Which operators carry a lower bound: 5 electrons in 4 orbitals of HC≡C···F···CH₂OH with F 1.74 Å from C2 and 1.74 Å from C5

The reacting complex HC≡C···F···CH₂OH, with F 1.74 Å from C2 and 1.74 Å from C5, in a straight line. We keep 5 electrons in 4 localized ROHF/6-31G orbitals of the doublet, and freeze the other 34. Filled in the mean field: 1 = σ(F–C5), 2 = p(F). Half filled: 3 = sp(C2). Empty: 4 = σ*(F–C5).

Let a_p and b_p remove an up and a down electron from orbital p, and E_pq = a_p†a_q + b_p†b_q. Then H = Σ h_pq E_pq + ½ Σ (pq|rs) (E_pq E_rs − δ_qr E_ps) is defined by these rounded integrals, with h_pq = h_qp and (pq|rs) = (qp|rs) = (rs|pq). Any others are set to zero. That can drop small repulsion integrals. With that and the rounding, this H is only a model of the active space. Energies are in millihartree.
h11 = −3040, h22 = −3207, h33 = −1844, h44 = −1882, h12 = −2, h13 = −111, h14 = −629, h23 = −2, h24 = 7, h34 = −125
(11|11) = 661, (11|22) = 676, (11|33) = 393, (11|44) = 515, (22|22) = 890, (22|33) = 374, (22|44) = 487, (33|33) = 534, (33|44) = 308, (44|44) = 553
(12|12) = 33, (13|13) = 68, (14|14) = 148, (23|23) = 9, (24|24) = 15, (34|34) = 72
(11|13) = 62, (11|14) = 158, (11|24) = −2, (11|34) = 24, (22|13) = 68, (22|14) = 218, (22|24) = −3, (22|34) = 45, (33|13) = −81, (33|14) = 32, (33|34) = 95, (44|13) = 82, (44|14) = 24, (44|34) = −60
(12|23) = 5, (12|24) = 20, (13|14) = 13, (13|34) = −47, (14|34) = 55

E₀ is the lowest energy of this finite-basis H for 5 electrons with total spin 1/2. ⟨H⟩ is linear in the moments γ_pq = ⟨E_pq⟩ and Γ(pq|rs) = ⟨E_pq E_rs⟩ − δ_qr γ_ps, the spin-free one- and two-electron reduced density matrices (RDMs). As H is real, we can take the state to be real, with γ_pq = γ_qp and Γ(pq|rs) = Γ(rs|pq) = Γ(qp|sr). Minimizing ⟨H⟩ over all values of the moments that meet a chosen set of necessary conditions is a semidefinite program, and gives a lower bound (the variational 2-RDM method, or bootstrap).

Our operators are the excitations E_pq, the triplet excitations M_pq = √6 b_p†a_q, the singlet pairs S_pq = b_q a_p + b_p a_q, the triplet pairs T_pq = √6 a_q a_p, the hole pairs S† and T†, and c_p = √2 a_p and c†. The square roots only clear fractions. Averaging a state over all directions of its spin leaves γ and Γ unchanged, so we always do so, for trial states too. Then γ and Γ determine the averages of our operators' products. Normal ordering gives
⟨E_pq†E_rs⟩ = δ_pr γ_qs + Γ(qp|rs)
⟨M_pq†M_rs⟩ = 3δ_pr γ_qs − Γ(qp|rs) − 2Γ(qs|rp)
⟨S_pq†S_rs⟩ = Γ(pr|qs) + Γ(ps|qr)
⟨T_pq†T_rs⟩ = Γ(pr|qs) − Γ(ps|qr)
For holes, add 2δ_pq w_rs + 2δ_rs w_pq − δ_ps w_rq − δ_rq w_ps to each Γ(pq|rs), where w = δ − γ.

The N-representability conditions that we impose are:
- Sum rules, two for the number of electrons and one for the total spin: R = Σ γ_pp − 5, R_pq = Σ_r Γ(pq|rr) − 4γ_pq and V = Σ Γ(pq|qp) + 4 are zero.
- Box bounds: 0 ≤ γ_pp ≤ 2, 0 ≤ Γ(pp|qq) ≤ 4, and any other γ is within ±1 and Γ within ±2.
- ⟨A†A⟩ ≥ 0 for each single operator A above.
- The square O†O has ⟨O†O⟩ ≥ 0 for every real combination O of the operators in a chosen basis, so that their moment matrix ⟨A†B⟩ is positive semidefinite. It has a block for each type of operator, and the constant 1 counts as type E. Complete blocks give the P (S, T), Q (S†, T†) and G (E, M) conditions.

This H is small enough to diagonalize, so we do that first. To make a trial state, we take the main kets of the exact lowest state, and optimize and round their amplitudes. This trial state, which we don't normalize, gives an upper bound. In its kets, pq creates the singlet pair a_p†b_q† + a_q†b_p†, pp creates a_p†b_p†, and a lone p creates a_p†.
ψ = 100|11 22 3⟩ − 13|22 44 3⟩ + 11|13 22 4⟩ − 9|11 22 4⟩ + 6|22 44 1⟩ + 2|14 22 3⟩ + 2|22 33 4⟩
Its energy is U ≈ −8722.246, and its correlation energy, counted from its first ket, is 30. The orbitals hold 1.94, 2.00, 0.99 and 0.07 electrons. By the gap we mean U minus the lower bound, and by a gain or loss a rise or fall of the lower bound. We also use E₀ to judge our progress and decide when to stop.

We start with all 73 operators in the basis. The bound is then −8724.788, and the gap is 2.542. Adding the T1 and T2 conditions as well, ⟨O†O + OO†⟩ ≥ 0 for every cubic O, would leave 0.194. The question is which of our operators the bound needs, if we let the gap grow to a limit of about 7.0. Choices are made before rounding, and ties or very near ties are broken arbitrarily. Gains, losses and computed bounds follow from the rounded gaps, so a very small gain or loss shows as zero. Moments, matrix entries, weights and other diagnostics are each rounded from unrounded values, so they can disagree in the last digits, or show as zero when small. Numbers are computed in floating point unless they are called proved. Proved bounds are rounded outwards, and the windows between them come from the printed numbers, as do percentages. By the minimizer we mean the optimal moments, taken near their analytic centre if they aren't unique.

Leaving aside the smallest blocks:
block | operators | gap without it | gap with no other block
E | 17 | 2.899 | 46.0
M | 16 | 5.87 | 409
S | 10 | 10.46 | 977
S† | 10 | 7.25 | 1177
T | 6 | 2.542 | 4685
T† | 6 | 2.631 | 4393

The dual solution is a certificate: it writes ⟨H⟩ as the bound plus nonnegative terms, such as weighted squares. A term's slack is its value in ψ, so the slacks add up to the gap and show where the bound, or ψ, falls short. In a tight certificate, an operator's square can therefore have a large weight only if the operator nearly annihilates ψ. A certificate's split into squares isn't unique, so squares that we quote in different places can come from different splits.

These are some of the certificate's main squares:
weight | operator | slack
247 | S14† − 0.21 S33† + 0.19 S13† + 0.18 S11† + … | 0.16
138 | M14 + 0.22 M13 − 0.14 M41 + 0.11 M33 + … | 0.99
94 | S34 + 0.78 S14 − 0.55 S44 + 0.23 S33 + … | 0.48
82 | S13† − 0.49 S33† − 0.12 S34† + 0.03 S44† + … | 0.25
39 | S33 + 0.7 S44 + 0.46 S14 + 0.16 S13 + … | 0.11
30 | S33† + 0.71 S11† − 0.16 S34† + 0.11 S44† + … | 0.29
16 | E33 − 0.86 E11 − 0.8 E44 + 0.71 + … | 0.11
Since S14† puts an electron into the nearly full σ(F–C5), it nearly annihilates ψ, and its square averages to only 0.0050 there.
To see why M14 and M41 go together, note that M14|22 44 3⟩ = −M41|11 22 3⟩. These kets have amplitudes −13 and 100 in ψ, so they cancel in M14 − 0.13 M41. Its square averages to 0.047 in ψ, against 0.14 for M14 alone.
Since S34 takes an electron from the nearly empty σ*(F–C5), it nearly annihilates ψ, and its square averages to only 0.033 there.

We first remove the whole of blocks T, c and c†, which leaves a gap of 2.542. We then try removing each operator in turn, and drop E12, E22, E31, E32, M11, M22, M32, M44, S12, S24, T13†, T14† and T34†, which add little. That leaves a gap of 2.571. From here we remove one operator at a time. Removing an operator is like adding an infinite ε to its diagonal entry in the moment matrix. As ε grows, the bound falls at the rate Z, the operator's diagonal entry in the certificate's Gram matrix. But Z shrinks as other operators take over, at first over the range r = −Z/(dZ/dε). So Zr is a rough guide to the loss. It is usually too low, and far too low if the others can't take over fully. One extra solve gives Z and r for every operator, from the interior-point solver's Hessian on the central path at a barrier weight of gap/200. The first time, we try every removal by solving again. After that we try the four with the least Zr, five at random, and those that lost least when last tried. We take the one that loses least, and the tables show it with a random sample of the others that we tried.

Next we remove these, with the gap after each: the constant → 2.578; E43 → 2.582.

With 44 operators left, the gap is 2.582. We try 11 removals, and show 8.
operator | Z | r | Zr | loss
E13 | 24 | 0.019 | 0.46 | 0.323
E34 | 0.80 | 0.017 | 0.014 | 0.015
E42 | 0.014 | 1.3 | 0.018 | 0.019
M21 | 8.7 | 0.0074 | 0.064 | 0.050
M23 | 2.8 | 0.013 | 0.036 | 0.031
M42 | 0.0050 | 3.7 | 0.019 | 0.029
S13† | 79 | 0.051 | 4.0 | 3.26
T12† | 50 | 0.013 | 0.65 | 0.70
We remove E34, which moves an electron from σ*(F–C5) to sp(C2).
The new minimizer has γ14 = −0.043 (−0.053 in ψ; coefficient −1258 in ⟨H⟩, counting every term with this moment) and Γ(24|42) = −0.071 (−0.067 in ψ; coefficient 15 in ⟨H⟩). For A = E24, B = E21, C = E34 and D = E33,
⟨A†A⟩ = γ44 + Γ(24|42) = 0.0018
⟨A†B⟩ = γ14 + Γ(12|24) = 0.0017, ⟨B†B⟩ = γ11 + Γ(12|21) = 0.0023
⟨A†C⟩ = Γ(24|43) = −0.0092, ⟨B†C⟩ = Γ(12|34) = −0.0006, ⟨C†C⟩ = γ44 + Γ(34|43) = 0.051
⟨A†D⟩ = Γ(24|33) = −0.001, ⟨B†D⟩ = Γ(12|33) = 0.002, ⟨C†D⟩ = γ34 + Γ(33|34) = −0.115, ⟨D†D⟩ = γ33 + Γ(33|33) = 1.00
So O = A − 0.5B + 0.2C + 0.03D has ⟨O†O⟩ = −0.0014, against 0.0017 in ψ.

With 43 operators left, the gap is 2.597. We try 11 removals, and show 8.
operator | Z | r | Zr | loss
E24 | 27 | 0.0071 | 0.19 | 0.193
E42 | 0.014 | 1.3 | 0.018 | 0.019
M12 | 0.15 | 0.13 | 0.020 | 0.023
M23 | 2.8 | 0.013 | 0.036 | 0.037
M34 | 2.0 | 0.052 | 0.10 | 0.221
M42 | 0.0051 | 3.7 | 0.019 | 0.031
S22 | 0.012 | 2.9 | 0.035 | 0.032
T23† | 11 | 0.0023 | 0.025 | 0.091
We remove E42, which moves an electron from p(F) to σ*(F–C5).
The new minimizer has γ14 = −0.043 (−0.053 in ψ; coefficient −1258 in ⟨H⟩) and γ34 = −0.107 (−0.091 in ψ; coefficient −250 in ⟨H⟩). For A = E24, B = E21, C = E23 and D = E42,
⟨A†A⟩ = γ44 + Γ(24|42) = 0.00164
⟨A†B⟩ = γ14 + Γ(12|24) = 0.00179, ⟨B†B⟩ = γ11 + Γ(12|21) = 0.00228
⟨A†C⟩ = γ34 + Γ(23|42) = −0.00038, ⟨B†C⟩ = γ13 + Γ(12|23) = 0.00037, ⟨C†C⟩ = γ33 + Γ(23|32) = 0.0035
⟨A†D⟩ = Γ(24|24) = −0.0291, ⟨B†D⟩ = Γ(12|42) = −0.0009, ⟨C†D⟩ = Γ(23|24) = −0.005, ⟨D†D⟩ = γ22 + Γ(24|42) = 1.93
So O = A − 0.7B + 0.2C + 0.02D has ⟨O†O⟩ = −0.00027, against 0.00077 in ψ.

With 42 operators left, the gap is 2.616. We try 10 removals, and show 5.
operator | Z | r | Zr | loss
E23 | 6.2 | 0.0083 | 0.051 | 0.023
E44 | 6.2 | 0.054 | 0.33 | 0.305
M33 | 1.7 | 1.2 | 2.0 | 3.24
M42 | 0.0054 | 3.5 | 0.019 | 0.033
T23† | 12 | 0.0023 | 0.028 | 0.089
We remove E23, which moves an electron from sp(C2) to p(F).
The new minimizer has γ34 = −0.108 (−0.091 in ψ; coefficient −250 in ⟨H⟩) and Γ(12|23) = 0.041 (0.021 in ψ; coefficient 10 in ⟨H⟩). For A = E24, B = E21 and C = E23,
⟨A†A⟩ = γ44 + Γ(24|42) = 0.0020
⟨A†B⟩ = γ14 + Γ(12|24) = 0.00222, ⟨B†B⟩ = γ11 + Γ(12|21) = 0.0027
⟨A†C⟩ = γ34 + Γ(23|42) = −0.0012, ⟨B†C⟩ = γ13 + Γ(12|23) = 0.0010, ⟨C†C⟩ = γ33 + Γ(23|32) = 0.0041
So O = A − 0.8B + 0.5C has ⟨O†O⟩ = −0.00080, against 0 in ψ.

Next we remove these, with the gap after each: M23 → 2.651; M42 → 2.656.

With 39 operators left, the gap is 2.656. We try 9 removals, and show 8.
operator | Z | r | Zr | loss
E44 | 5.6 | 0.057 | 0.32 | 0.311
M12 | 0.10 | 0.15 | 0.015 | 0.017
M21 | 1.7 | 0.011 | 0.019 | 0.019
M24 | 2.0 | 0.0088 | 0.018 | 0.016
S13 | 2.8 | 0.69 | 1.9 | 3.79
S22 | 0.014 | 2.9 | 0.041 | 0.047
S12† | 112 | 0.051 | 5.7 | 7.30
S33† | 58 | 0.074 | 4.3 | 15.15
We remove M24, which moves an electron from σ*(F–C5) to p(F) and flips its spin.
The new minimizer has Γ(23|44) = 0.032 (0.000 in ψ; coefficient 0 in ⟨H⟩) and γ14 = −0.043 (−0.053 in ψ; coefficient −1258 in ⟨H⟩). For A = M24, B = M21 and C = M34,
⟨A†A⟩ = 3γ44 − 2Γ(22|44) − Γ(24|42) = 0.005
⟨A†B⟩ = 3γ14 − Γ(12|24) − 2Γ(14|22) = 0.005, ⟨B†B⟩ = 3γ11 − 2Γ(11|22) − Γ(12|21) = 0.008
⟨A†C⟩ = −2Γ(23|44) − Γ(24|43) = −0.031, ⟨B†C⟩ = −Γ(12|34) − 2Γ(14|32) = 0.024, ⟨C†C⟩ = 3γ44 − 2Γ(33|44) − Γ(34|43) = 0.12
So O = A − 0.8B + 0.4C has ⟨O†O⟩ = −0.019, against 0.018 in ψ.

Next we remove these, with the gap after each: M12 → 2.675; M21 → 2.676.

With 36 operators left, the gap is 2.676. We try 10 removals, and show 8.
operator | Z | r | Zr | loss
E11 | 9.2 | 0.091 | 0.84 | 0.49
E14 | 13 | 0.0094 | 0.12 | 0.098
E41 | 0.42 | 0.30 | 0.13 | 0.112
M34 | 2.0 | 0.052 | 0.10 | 0.206
S22 | 0.014 | 2.9 | 0.041 | 0.047
S11† | 22 | 0.042 | 0.92 | 55.0
S12† | 112 | 0.066 | 7.4 | 11.10
S34† | 2.2 | 0.28 | 0.62 | 1.41
We remove S22, which takes a singlet pair from p(F). That makes S44† matter more: its loss rises from 2.15 to 31.2.

With 35 operators left, the gap is 2.723. We try 10 removals, and show 5.
operator | Z | r | Zr | loss
E14 | 13 | 0.0094 | 0.12 | 0.102
E21 | 13 | 0.017 | 0.22 | 2.42
E41 | 0.43 | 0.30 | 0.13 | 0.115
M34 | 2.0 | 0.052 | 0.10 | 0.205
S33† | 58 | 0.072 | 4.2 | 36.8
We remove E14, which moves an electron from σ*(F–C5) to σ(F–C5). That makes E33 matter more: its loss rises from 0.63 to 1.12.

With 34 operators left, the gap is 2.825. We try 6 removals, and show 5.
operator | Z | r | Zr | loss
E13 | 13 | 0.019 | 0.25 | 0.20
E21 | 13 | 0.028 | 0.36 | 2.60
E41 | 0.024 | 1.1 | 0.026 | 0.025
S23 | 0.049 | 2.2 | 0.11 | 3.93
T12† | 77 | 0.27 | 21 | 79.8
We remove E41, which moves an electron from σ(F–C5) to σ*(F–C5).

With 33 operators left, the gap is 2.850. We try 11 removals, and show 6.
operator | Z | r | Zr | loss
E13 | 11 | 0.018 | 0.20 | 0.18
M31 | 0.16 | 2.2 | 0.35 | 0.65
M34 | 0.79 | 0.055 | 0.043 | 0.117
S23 | 0.049 | 2.2 | 0.11 | 3.94
S44† | 0.83 | 1.7 | 1.4 | 31.6
T24† | 48 | 0.25 | 12 | 93.8
We remove M34, which moves an electron from σ*(F–C5) to sp(C2) and flips its spin.

With 32 operators left, the gap is 2.967. We try 10 removals, and show 7.
operator | Z | r | Zr | loss
E13 | 7.6 | 0.016 | 0.12 | 0.08
E44 | 4.4 | 0.032 | 0.14 | 1.08
M13 | 5.3 | 0.054 | 0.29 | 0.59
M31 | 0.21 | 3.1 | 0.65 | 1.23
S11 | 0.91 | 1.7 | 1.5 | 2.93
S44 | 58 | 0.23 | 13 | 80.5
T12† | 78 | 0.28 | 22 | 125.0
We remove E13, which moves an electron from sp(C2) to σ(F–C5). That makes S33† matter more: its loss rises from 44.8 to 168.5.
The new minimizer has Γ(33|44) = 0.069 (0.053 in ψ) and Γ(11|13) = −0.040 (−0.017 in ψ; coefficient 124 in ⟨H⟩). For A = E33, B = E13, C = E11 and D = E44,
⟨A†A⟩ = γ33 + Γ(33|33) = 0.9984
⟨A†B⟩ = Γ(13|33) = −0.0171, ⟨B†B⟩ = γ33 + Γ(13|31) = 0.046
⟨A†C⟩ = Γ(11|33) = 1.9343, ⟨B†C⟩ = γ13 + Γ(11|13) = −0.0789, ⟨C†C⟩ = γ11 + Γ(11|11) = 3.872
⟨A†D⟩ = Γ(33|44) = 0.0694, ⟨B†D⟩ = Γ(13|44) = −0.0198, ⟨C†D⟩ = Γ(11|44) = 0.041, ⟨D†D⟩ = γ44 + Γ(44|44) = 0.127
So O = A − 0.6B − 0.5C − 0.5D has ⟨O†O⟩ = −0.0072, against 0.0015 in ψ.

Next we remove E11, which leaves a gap of 3.35.

With 30 operators left, the gap is 3.35. We try 13 removals, and show 6.
operator | Z | r | Zr | loss
E33 | 0.20 | 4.7 | 0.94 | 9.85
M13 | 5.6 | 0.051 | 0.29 | 0.52
M31 | 0.21 | 2.9 | 0.61 | 1.16
M41 | 2.3 | 5.9 | 14 | 5.10
M43 | 0.33 | 3.1 | 1.0 | 1.94
S34† | 3.3 | 0.55 | 1.8 | 3.33
We remove M13, which moves an electron from sp(C2) to σ(F–C5) and flips its spin.

Next we remove these, with the gap after each: M31 → 5.48; M43 → 6.56.

Every removal that we try now would take the gap past our limit, so we stop. A check of all the removals shows that the cheapest, of M14, would raise it to 8.46. We end with these 27 operators, for which the bound is −8728.81 and the gap is 6.56:
Complete blocks: S†
Block E: E21, E24, E33, E44
Block M: M14, M33, M41
Block S: all but S12, S22 and S24
Block T†: T12†, T23†, T24†

Losses don't add. Two operators that can stand in for each other lose more together than the sum, and two that need each other lose less. We try a random 40 of the 240 pairs that share an orbital or a block. These are the three that lose most relative to the sum, the two that lose least, and three more at random:
A | B | without A | without B | without both
E21 | M41 | 2.42 | 1.90 | 4.33
E24 | T24† | 8.19 | 279.1 | 571
S23 | S33 | 4.06 | 137.8 | 137.9
S23 | S23† | 4.06 | 320 | 320
S33 | S13† | 137.8 | 177.9 | 746
S33 | S33† | 137.8 | 308 | 1261
S12† | S23† | 317 | 320 | 397
S23† | T23† | 320 | 276.7 | 320

For comparison, a greedy search upwards from an empty basis picks these, with the gap after each: S13† and S33† → 3888; S34† → 3393; S44† → 2863; S14† → 2214; S11† → 1582; S22† → 1368; E14 and E33 → 945; E44 → 780; E34 → 586; E22 → 333; the constant → 268.8; E43 → 219.8; E13 → 172.9; M21 and M24 → 93.8; E41 → 71.6; M23 → 51.2; E24 → 31.3; E21 and E23 → 22.98; E31 → 19.24; S33 and S44 → 14.23; S13 → 11.78; S11 → 10.25.

For a proof in whole numbers, we take the conditions that we chose, and leave out operators or split blocks wherever that loses little. We then search for whole numbers near their sum-of-squares certificate for 20⟨H⟩, by lattice reduction and simulated annealing, having found nothing good enough for 4⟨H⟩ or 10⟨H⟩. Each Gram matrix Z below is given by its lower triangle. It is positive semidefinite, since in Gaussian elimination every pivot is positive, and so Σ Z_AB ⟨A†B⟩ ≥ 0.

E24: 972
E21: −448 248
E44: 24 −20 4
E33: 40 −20 1 2
Pivots: 972, 42, 1.5, 0.22

M14: 1395
M41: −194 27
M33: 144 −20 15
Pivots: 1395, 0.02, 0.10

S34: 2741
S44: −704 1819
S33: 922 342 892
S14: 1062 −457 284 497
S13: −386 391 −9 −176 108
S11: 52 239 110 −6 38 40
S23: −24 −9 −20 −11 0 −3 1
Pivots: 2741, 1638, 377, 65, 0.10, 0.02, 0.30

S14†: 5571
S12†: 0 3134
S13†: 436 0 2648
S22†: 200 −10 50 2411
S23†: 11 460 0 0 1729
S33†: −754 0 −1071 45 20 1706
S24†: 0 1876 0 −10 340 0 1593
S11†: 858 −10 312 165 3 230 0 1472
S34†: 38 0 −306 0 24 −82 0 78 95
S44†: −31 0 159 75 9 18 8 210 −6 42
Pivots: 5571, 3134, 2614, 2403, 1661, 1209, 468, 1152, 0.14, 0.02

T12†: 1326
T24†: −1028 869
T23†: −360 340 154
Pivots: 1326, 72, 4.8

Single squares, with |O|² = O†O: 290|T14†|²
Sum rules: −21889 R + 4284 R11 + 40 R12 + 1080 R13 + 2912 R14 + 4776 R22 − 80 R24 + 820 R33 + 440 R34 + 2502 R44 − 698 V
Subtract the averages of all these from 20⟨H⟩. For example, these coefficients of 20⟨H⟩ split as follows:
γ14: −25160 = −896 (E) − 6448 (S†) − 6168 (T†) − 11648 (sum rules)
γ34: −5000 = −1200 (S†) − 2040 (T†) − 1760 (sum rules)
Γ(11|14): 6320 = −24 (S) + 3432 (S†) + 2912 (sum rules)
Γ(12|21): 660 = 248 (E) + 3134 (S†) − 1326 (T†) − 1396 (sum rules)
Γ(13|31): 1360 = 108 (S) + 2648 (S†) − 1396 (sum rules)
Γ(13|34): −1880 = −496 (M) − 772 (S) − 612 (S†)
Γ(14|14): 2960 = 1164 (M) + 956 (S) + 840 (S†)
Γ(14|22): 8720 = 3752 (S†) + 2056 (T†) + 2912 (sum rules)
Γ(22|34): 1800 = 680 (S†) + 680 (T†) + 440 (sum rules)
Γ(23|32): 180 = 1 (S) + 1729 (S†) − 154 (T†) − 1396 (sum rules)
The remainder is −174551 − 15γ11 + 65Γ(33|33), which by the box bounds is at least −174581.
So E₀ ≥ −174581/20. The computed bound was −8728.81, so this shorter proof gives up 0.24.

With the trial state, we have proved −8729.05 ≤ E₀ ≤ −8722.24, a window of 6.81, or 23% of ψ's correlation energy. Our earlier diagonalization gave E₀ ≈ −8722.44, so the lower bound is off by 6.61 and the upper by 0.20.